The saturation field of a spin-½ Heisenberg strip with three sites, three triangles and three squares per cell

Each cell n ∈ ℤ has spins aₙ, bₙ and cₙ of length ½ (ħ = 1), and

H = H₀ − h Sᶻ_total, with H₀ = Σₙ [aₙ·bₙ − 2 (aₙ·cₙ + bₙ·cₙ + bₙ·aₙ₊₁ + bₙ·cₙ₊₁ + cₙ·aₙ₊₁) + aₙ·bₙ₊₁].

Bracket h_sat, the least h at which the polarized state is a ground state.

Bounds are rounded outwards (lower ones down, upper ones up), but values after ≈ are rounded to the nearest.

The polarized state has ⟨H₀⟩ = 2 × 1/4 − 5 × 2 × 1/4 = −2 per cell. A magnon (one spin lowered by a step) of momentum k costs an eigenvalue of h + T, where the Hermitian matrix T has

T_aa = 2, T_bb = 2, T_cc = 4, T_ab = 0.5 + 0.5 e^(ik) − e^(−ik), T_ac = −(1 + e^(−ik)), T_bc = −(1 + e^(ik)).

With u = cos k, det(h + T) = h³ + 8h² + 2u²h − 3.5uh + 13.5h + 4u³ + 14u² − 10u − 8. This is h(h + 6)(h + 2) at k = 0 and (h + 4)(h + 1)(h + 3) at k = π. Over all k, the largest root in h occurs at k ≈ 0.387π. Below it a magnon lowers the energy, so h_sat ≥ h₁ ≈ 0.556338.

For each spin let ν = ½ − Sᶻ and β = S⁺. Then, summing the quadratic form over sites, H = const + β†(h + T)β + V, with

V = Σₙ [ν(aₙ)ν(bₙ) − 2 [ν(aₙ)ν(cₙ) + ν(bₙ)ν(cₙ) + ν(bₙ)ν(aₙ₊₁) + ν(bₙ)ν(cₙ₊₁) + ν(cₙ)ν(aₙ₊₁)] + ν(aₙ)ν(bₙ₊₁)].

Magnons attract through ν(aₙ)ν(cₙ), ν(bₙ)ν(cₙ), ν(bₙ)ν(aₙ₊₁), ν(bₙ)ν(cₙ₊₁) and ν(cₙ)ν(aₙ₊₁), so h₁ might not suffice.

From above, H is the sum of the translates of

K = (1/2) (a₁·b₁ + a₂·b₂) − a₁·c₁ − a₂·c₂ − b₁·c₁ − b₂·c₂ + a₁·b₂ − 2 (b₁·a₂ + b₁·c₂ + c₁·a₂) − h[(1/2) (aᶻ₁ + aᶻ₂ + bᶻ₁ + bᶻ₂ + cᶻ₁ + cᶻ₂)],

whose polarized state lies below all its states with 1, 2, 3 and 4 magnons beyond h ≈ 1.731, 0.865, 0.577 and 0.433 respectively (no larger number needs more than the highest of these), so h_sat ≤ 1.731. Adding to K the best terms that cancel between translates gives 0.55634.

So 0.55633 ≤ h_sat ≤ 0.55634, which is within 0.00001 of h₁. The upper bound comes from K with the best terms added, by a separate certificate that is not printed.

With coupling g on aₙ·cₙ + bₙ·cₙ + bₙ·aₙ₊₁ + bₙ·cₙ₊₁ + cₙ·aₙ₊₁:

g | h₁ | reached at | best upper bound on a₁…b₃
−0.5 | 1.2808 | k ≈ 0.411π | 1.2808
−1 | 0.9667 | k ≈ 0.434π | 0.9667
−3 | 0.2891 | k ≈ 0.325π | 0.2892
−4 | 0.1187 | k ≈ 0.255π | 0.1308